Delsarte–Yudin bounds for 14 particles on the sphere S⁵ with the attractive–repulsive power law r³ − 2r²

N = 14 classical particles lie on the unit sphere in ℝ⁶, and r is the chord between two. The energy E sums r³ − 2r² over all 91 pairs, and E₀ is its minimum. Particles may coincide.

Bounds are rounded outwards (lower ones down, upper ones up). Gaps and the slack on the trial come from the printed bounds.

Write r³ − 2r² as f(t), with t = x·y = 1 − r²/2. The zonal polynomials of S⁵ are P₁ = t, P₂ = (6t² − 1)/5, P₃ = (8t³ − 3t)/5, P₄ = (80t⁴ − 48t² + 3)/35, P₅ = (24t⁵ − 20t³ + 3t)/7, … By the addition theorem, each structure factor S_k = 1 + (1/7) Σ_pairs P_k(t) is a sum of squares. For h = Σ c_k P_k,
E = 98 c₀ − 7 h(1) + Σ_pairs (f − h) + 7 Σ_(k≥1) c_k S_k,
so E₀ ≥ 98 c₀ − 7 h(1) if h ≤ f and c₁, c₂, … ≥ 0. Numerically f = −0.990 − 0.168 P₁ + 0.926 P₂ + 0.136 P₃ + 0.0452 P₄ + 0.0201 P₅ + 0.0105 P₆ + … The negative P₁ term rules out h = f.

Linear programs find h, and interval arithmetic proves h ≤ f. The dual optimum (uncertified) gives a particle w partners at each contact point t, and its first negative S_k shows the least degree worth trying next.
degree | t (w) with w ≥ 0.01 | f(t) | lower bound | next S_k ≤ −0.002 (k ≤ 14) | seconds
1 | 0.111 (13) | −1.185 | −107.86 | S₂ = −1.4 | 0.03
2 | 0.32 (13) | −1.134 | −103.19 | S₃ = −0.81 | 0.03
3 | 0.206 (11.3), 0.706 (1.7) | −1.175, −0.725 | −101.53 | – | 0.04

The best of 300 descents has, numerically, the same distances around every particle. Its pairs lie at t = −0.377 (×14), 0.046 (×14), 0.084 (×7), 0.297 (×14), 0.308 (×14), 0.345 (×14), 0.511 (×14), where f = −0.9378, −1.180, −1.184, −1.145, −1.140, −1.121, −0.9892 (at the unrounded t). Its S_k start 3.3, 0.10, 0.16, 0.71, 1.3, 1.3. Its verified energy gives −101.53 ≤ E₀ ≤ −99.47. Random positions average −90.07, so the correlation energy (the amount that the upper bound saves) is 9.40. Relative to the correlation energy, the gap is 89% at degree 1, 40% at 2 and 22% at 3.

A short certificate is exactly
h = −1.0398 + 0.685 P₂ + 0.301 P₃,
with h ≤ f proved on 16 subintervals. It has h(1) = −0.0538 against f(1) = 0, so E₀ ≥ −101.53. Its slack on the trial is 2.06. From unrounded values, the S_k supply 40.8% of that, including S₂ (24.5%) and S₃ (16.3%). The table shares out the rest, assigning the trial's pairs to the nearest local minimum of f − h.
t | P₂, P₃ | f | h | pairs | share of slack
0.205 | −0.15, −0.109 | −1.1751 | −1.1751 | 77 | 58.3%
0.709 | 0.403, 0.145 | −0.7200 | −0.7200 | 14 | 0.9%

The same h gives E₀ ≥ −0.5199N² + 0.0269N for every N.
N | lower | upper
12 | −74.55 | −72.94
13 | −87.52 | −85.69
14 | −101.53 | −99.47
15 | −116.58 | −114.28
16 | −132.67 | −130.14